The transverse-field Ising model on a polyhedron of 10 triangles and 1 quadrilateral, at Γ = 2

With Pauli matrices on 8 sites, H = C − Γ Σ Xᵢ and C = Σ J ZᵢZⱼ over 17 bonds:
J = 2 on 1–2, 1–3, 1–7
J = 1 on 2–3, 2–7, 4–5, 4–6, 5–8, 6–8
J = −1 on 2–8, 3–4, 3–5, 3–8, 4–7, 5–6, 6–7, 7–8
Bound the lowest energy E₀.

Bounds are rounded outwards (lower ones down, upper ones up), and the values g(b) are rounded down before they are summed. Errors come from the printed bounds.

C is least, −12, in 2 configurations, such as {1,5,6} down, which frustrates 2–3, 2–7, 3–5, 6–7. So −12 − 8×2 = −28 ≤ E₀ ≤ −16, the energy with every X = 1. Give each site half of its bonds' energy, of size at most ½Σ|J|. Xᵢ anticommutes with that, so E₀ ≥ −3×√(2² + 2²) − 2×√(2² + 2.5²) − 3×√(2² + 3²) ≥ −25.706. That ignores frustration. Sharing out only 0.6C, and bounding the rest by C's minimum, E₀ ≥ −0.4×12 − 3×√(2² + 1.2²) − 2×√(2² + 1.5²) − 3×√(2² + 1.8²) ≥ −24.870.

No off-diagonal element is positive, so E₀ ≥ min Hψ/ψ over configurations, for any ψ > 0 (Barta). Take ψ = r^(C/2) with r = 0.826. If flipping site i raises C by 2bᵢ, then Hψ/ψ = Σ g(bᵢ) with g(b) = −b/2 − 2×0.826ᵇ, which is at least −3.636 at b = 6, −3.27 at 5, −2.932 at 4, −2.628 at 3, −2.365 at 2, −2.152 at 1, −2 at 0, −1.922 at −1, −1.932 at −2, −2.049 at −3, −2.297 at −4, −2.702 at −5, −3.298 at −6. The worst configuration at each value of C:
C | configurations | down spins of the worst | Hψ/ψ
−12 | 2 | {1,5,6} | g(6) + g(5) + g(4) + 4g(2) + g(1) ≥ −21.45
−10 | 2 | {1,2,5,6} | 3g(4) + g(3) + 3g(2) + g(−1) ≥ −20.441
−8 | 16 | {1,5} | g(6) + g(4) + g(3) + 2g(2) + g(1) + g(0) + g(−2) ≥ −20.01
−6 | 18 | {1,2} | 2g(6) + g(2) + 3g(0) + 2g(−1) ≥ −19.481
−4 | 36 | {1,4,5,6} | g(6) + g(5) + g(1) + 4g(0) + g(−4) ≥ −19.355
−2 | 40 | {2,3,4,7} | g(6) + g(4) + 4g(0) + g(−1) + g(−5) ≥ −19.192
0 | 40 | {5,6} | g(5) + g(4) + 2g(2) + 2g(−2) + g(−3) + g(−6) ≥ −20.143
2 | 38 | {1,2,3,5} | g(6) + g(2) + g(0) + g(−1) + 2g(−2) + g(−3) + g(−4) ≥ −18.133
4 | 26 | {5} | g(3) + g(2) + 2g(0) + 2g(−2) + g(−3) + g(−6) ≥ −18.204
6 | 18 | {1,2,3,5,6,7} | 2g(4) + g(0) + g(−1) + 2g(−4) + g(−5) + g(−6) ≥ −20.38
8 | 8 | {4,5,6} | g(5) + 2g(0) + g(−3) + 3g(−4) + g(−6) ≥ −19.508
10 | 6 | {1,2,3,4,7} | g(4) + 2g(0) + 2g(−4) + 2g(−5) + g(−6) ≥ −20.228
14 | 4 | {1,2,3,5,7} | g(2) + g(−2) + g(−3) + 2g(−4) + g(−5) + 2g(−6) ≥ −20.238
18 | 2 | {1,2,3,7} | 2g(−2) + g(−4) + 2g(−5) + 3g(−6) ≥ −21.459
So Barta's bound is E₀ ≥ −21.459.

The eigenvector certifies −18.89176 ≤ E₀ ≤ −18.89175. It has mean X ≈ 0.81, and weight ≈ 0.15 on the 2 minima of C. Optimized Barta and Rayleigh bounds, with sizes counted after symmetry, and errors from that upper end relative to the 2.89175 that it gains below −16:
  log ψ ∝ C (1 parameter): −21.447 (88%) and −18.710 (6.3%)
  a weight per bond (10 parameters): −20.082 (41%) and −18.805 (3.0%)
  + ZᵢZⱼ at distance 2 (18 parameters): −19.172 (9.7%) and −18.8864 (0.19%)
  + any function of each bᵢ (33 parameters): −18.967 (2.6%) and −18.8902 (0.054%)
Minimizing ⟨H⟩ subject only to ⟨O†O⟩ ≥ 0 needs no enumeration. It gives −19.246 (12%; 60 moments) with O spanned by 1 and single Paulis, −19.246 (12%; 150 moments) with bond ZZ too and −18.8979 (0.21%; 950 moments, 0.6 s) with all bond strings.

The two simple lower bounds at other fields, each retuned, with wC shared out among the sites and the rest bounded by C's minimum:
Γ | w | anticommutation ≥ | r | Barta ≥ | E₀ ≤
0.25 | 0.1 | −13.64 | 0.582 | −12.54 | −12.11
1 | 0.3 | −18.44 | 0.743 | −15.66 | −13.72
3 | 0.9 | −31.31 | 0.8692 | −28.17 | −25.93
10 | 1 | −82.54 | 0.9533 | −81.53 | −80.61